A Delsarte–Yudin test of orthogonal simplices with 4 and 7 vertices as a ground state of 1/(r² + 1)² on S⁸

N = 11 classical particles lie on the unit sphere in ℝ⁹, and r is the chord between two. The energy E sums 1/(r² + 1)² over all 55 pairs, and E₀ is its minimum. The candidate is the vertices of regular simplices of 4 and 7 points, centred at 0 in mutually orthogonal subspaces.

Bounds are rounded outwards (lower ones down, upper ones up). Unlike other decimals, differences from a bound (also as percentages) use its printed value, and shares of the slack are rounded so that they add up.

The simplices contain 6 pairs with inner product −1/3 and 21 pairs with inner product −1/6, and the other 28 pairs are orthogonal.

With t = x·y = 1 − r²/2, a pair has f(t) = 1/(3 − 2t)². The zonal polynomials of S⁸ are P₁ = t, P₂ = (9t² − 1)/8, P₃ = (11t³ − 3t)/8, P₄ = (143t⁴ − 66t² + 3)/80, P₅ = (39t⁵ − 26t³ + 3t)/16, … Decimals are calculated from unrounded values, and then rounded.
t | partners n (mean) | f | P₂ | P₃ | P₄ | P₅
−1/3 | 12/11 | 9/121 | 0 | 2/27 | −13/405 | −1/81
−1/6 | 42/11 | 9/100 | −3/32 | 97/1728 | 331/20736 | −997/41472
0 | 56/11 | 1/9 | −1/8 | 0 | 3/80 | 0
So E/N = ½ Σ n f = 593221/1197900. The candidate's structure factors S_k = 1 + Σ n P_k are S₁ = 0, S₂ = 1/176, S₃ = 373/288, S₄ = 7009/5760, S₅ = 68029/76032, so it's a 1-design. Any configuration's S_k are sums of squares, and for h = Σ c_k P_k,
2E/N = 11c₀ − h(1) + Σ n (f − h) + Σ_(k≥1) c_k S_k.
A bound needs h ≤ f and c₁, c₂, … ≥ 0.

Interpolating f at its own −1/3, −1/3, −1/6, −1/6, 0, 0 gives Newton coefficients 9/121, 108/1331, 2511/33275, 10206/166375, 8784/166375, 7176/166375, and h = 0.1304672 + 0.1880492 P₁ + 0.1709489 P₂ + 0.1152504 P₃ + (51072/951665) P₄ + (2944/166375) P₅. It proves E₀/N ≥ 0.3795, and misses the candidate by (c₂S₂ + c₃S₃ + c₄S₄ + c₅S₅)/2 ≈ 0.116.

In an ideal 2-design, the 10 partners would have Σt = −1, Σt² = 2/9. Radau quadrature puts them at −1 and the root of 81t + 7, with weights 0.15, 9.85. The divided differences of f at −1, −7/81, −7/81 are
order 0: 1/25, 6561/66049, 6561/66049
order 1: 0.06494814, 0.1252321
order 2: 0.0659865
Newton's products expand as
t + 1 = 1 + P₁
(t + 1)(t + 7/81) = 16/81 + (88/81) P₁ + (8/9) P₂
So h = 0.1179825 + 0.1366372 P₁ + 0.05865466 P₂. The slack f − h = (26244/424364825)(t + 1)(t + 7/81)²(2243 − 1067t)/(3/2 − t)² is nonnegative on [−1, 1). Hence E₀/N ≥ (11c₀ − h(1))/2 ≈ (11 × 0.1179825 − 0.3132744)/2, and
0.49226 ≤ E₀/N ≤ 0.49522.

These bounds differ by 0.00296, which is 1.8% of the 0.165 saved over random positions. Of the slack, 35.9% comes from t = −1/3, 18.7% from t = −1/6, 39.7% from t = 0 and 5.7% from S₂. The candidate is not a ground state: numerical descent reaches a verified E/N ≤ 0.495204, which is below the candidate's E/N by 1.3×10⁻⁵, or 0.44% of the gap. So 0.49226 ≤ E₀/N ≤ 0.495204.

Lower degrees give 0.4882 (degree 1, contacts at −0.1).